H in a magnetic field of 1.5 and in a cavity of radius 1.5, odd in z: a moment bootstrap for the energy, and which identities to add

An electron moves at distance r from a charge 1 fixed at the origin, and at distance ρ from the z axis. A magnetic field of strength 1.5 is parallel to z. In the symmetric gauge, and with spin left out, it adds 1.5²/8 times the squared distance from the axis. A hard wall confines it to r ≤ 1.5. E is the lowest level with angular momentum 0 about the z axis that is odd in z. In atomic units
  H = −∇²/2 + V, with V = 9ρ²/32 − 1/r.
A large variational calculation gives E ≈ 3.32066 (computed). The task is to prove a lower bound without a basis set.

The configurations are 0 ≤ ρ ≤ r ≤ 1.5. The lowest state is unique and has no nodes beyond those that its symmetry forces, so it is χ times a function of r and ρ, where χ = z. As ∇²χ = 0, ∇²(χf) = χΔf, where Δf = ∇²f + 2∇χ·∇f/χ. Then
  |∇r|² = 1, |∇ρ|² = 1, ∇r·∇ρ = ρ/r, Δr = 4/r, Δρ = 1/ρ.

Let ψ be the lowest state, ⟨X⟩ the mean of X with weight |ψ|², and g = ∇ ln(ψ/χ). For any function f, ⟨f(H − E)⟩ = 0, which after integrating by parts reads
  ⟨f|g|²/2 + f(V − E) − Δf/4⟩ = 0.
For any vector field Y, integrating by parts gives
  ⟨Y·g + div Y/2⟩ = 0,
where div includes the weight |χ|², so that div(h∇v) = ∇h·∇v + hΔv. Here Y and ∇f must stay bounded near the charges, have no jumps, and grow at most like a power, so that no boundary term is left. The bootstrap keeps a few of these identities, forgets that they come from a wave function, and allows any probability distribution of the configuration and of g that satisfies them. The bound is the lowest energy of any allowed distribution. An identity that this distribution already satisfies can't improve it alone. One that it violates may not either, if other distributions tie with it. To prove a bound, add the identities with multipliers, so that f and Y become sums. Completing the square in g gives
  ⟨f(V − E) − Δf/4 + div Y/2 − |Y|²/(2f)⟩ ≤ 0, provided that f ≥ 0.
So if the function in these brackets is nowhere negative with E₀ in place of E, then (E − E₀)⟨f⟩ ≥ 0, and E ≥ E₀. “Proved” means that this was verified rigorously for all configurations by Bernstein subdivision. Proved bounds are rounded down, and the gaps and their percentages come from the bounds and E as printed. Limits are for ε → 0⁺, and a vanishing probability can still add to a mean that is large there. The distributions are rounded, so they meet even the kept identities only to within about 3% of their terms.

Each round scans a list of 16 simple identities for single additions, taking each f with its matching Y. It also looks for groups, by adding all the identities up to some degree and, if they gain, dropping the least useful in turn. It sets aside additions that gain too little, are numerically doubtful, or would bring more than 6 new identities or 17 in all. Of the rest it keeps the one with the largest estimate of ln(old gap/new gap)/(n + 1), even if another has a better bound. Here n is the number of identities added, and the gap is to the computed E. Any other additions shown are picked afterwards, and only if their bounds are worse and don't nearly tie. The tests on the distributions also come afterwards, and play no part in the choice.

Start with (1) and (2):
  (1) f = 1: ⟨|g|²⟩/2 + 9⟨ρ²⟩/32 − ⟨1/r⟩ − E = 0.
  (2) Y = ∇r: ⟨∇r·g⟩ + 2⟨1/r⟩ = 0.
With f = 1 and Y = ∇r, E ≥ 0.1 is proved, which leaves a gap of 3.2 to the computed E.

Round 1. Some of the candidate identities:
  (3) f = r: ⟨r|g|²⟩/2 − ⟨1/r⟩ − 1 + 9⟨rρ²⟩/32 − E⟨r⟩ = 0.
  (4) Y = r∇r: ⟨r∇r·g⟩ + 5/2 = 0.
  (5) Y = r²∇r: ⟨r²∇r·g⟩ + 3⟨r⟩ = 0.
  (6) f = ρ²: ⟨ρ²|g|²⟩/2 − 1 − ⟨ρ²/r⟩ + 9⟨ρ⁴⟩/32 − E⟨ρ²⟩ = 0.
  (7) Y = ρ²∇r: ⟨ρ²∇r·g⟩ + 3⟨ρ²/r⟩ = 0.
Adding identities to those kept so far would give (computed):
  (3): E ≥ 1.7
  (4): E ≥ 0.6
  (5): E ≥ 0.9
  (6) and (7): E ≥ 0.5
Keep (3). With f = 1 − 0.58r and Y = 0.4∇r, E ≥ 1.66 is proved, which leaves a gap of 1.7.
The allowed distribution with the lowest energy is about this one (computed), which no wave function has:
  probability 0.57 at r = 1.5, ρ = 0 (at the wall, along the axis), with g = −3.08∇r
  probability 0.43 at r = 0.7, ρ = 0 (along the axis), with g = −0.673∇r

Round 2. Some of the candidate identities, tested on this distribution with E = 1.66:
  (4) as above.
    Here the left side is −2.84 + 2.50 ≈ −0.34.
  (8) f = r²: ⟨r²|g|²⟩/2 − 5/2 − ⟨r⟩ + 9⟨r²ρ²⟩/32 − E⟨r²⟩ = 0.
    Here the left side is 6.13 − 2.50 − 1.16 + 0 − 2.48 ≈ −0.01.
  (9) Y = ρ∇ρ: ⟨ρ∇ρ·g⟩ + 1 = 0.
    Here the left side is 0 + 1.00 ≈ 1.00.
Adding identities to those kept so far would give (computed):
  (4): E ≥ 1.77
  (8): E ≥ 1.95
  (9): E ≥ 1.73
Keep (8). With f = 1 + 11r − 7r² and Y = 7.3∇r, E ≥ 1.9 is proved, which leaves a gap of 1.4.

Round 3. Some of the candidate identities:
  (10) Y = rρ∇ρ: ⟨rρ∇ρ·g⟩ + ⟨r⟩ + ⟨ρ²/r⟩/2 = 0.
  (11) Y = r³∇r: ⟨r³∇r·g⟩ + 7⟨r²⟩/2 = 0.
  (12) f = r³: ⟨r³|g|²⟩/2 − 9⟨r⟩/2 − ⟨r²⟩ + 9⟨r³ρ²⟩/32 − E⟨r³⟩ = 0.
Adding identities to those kept so far would give (computed):
  (5): E ≥ 2.01
  (4): E ≥ 1.96
  (10): E ≥ 1.98
  (9): E ≥ 2.00
  (5), (11) and (12): E ≥ 2.48
Keep (5), (11) and (12). Leaving one of them out would give, for example (computed):
  (5) and (11) alone: E ≥ 2.29
With f = 1 − 2.19r + 3.3r² − 1.5r³ and Y = (0.06 + 3.2r² − 2r³)∇r, E ≥ 2.45 is proved, which leaves a gap of 0.87.
One more round was tried, but did not end in a better proved bound.

With 7 identities, the gap is 27% of the first one.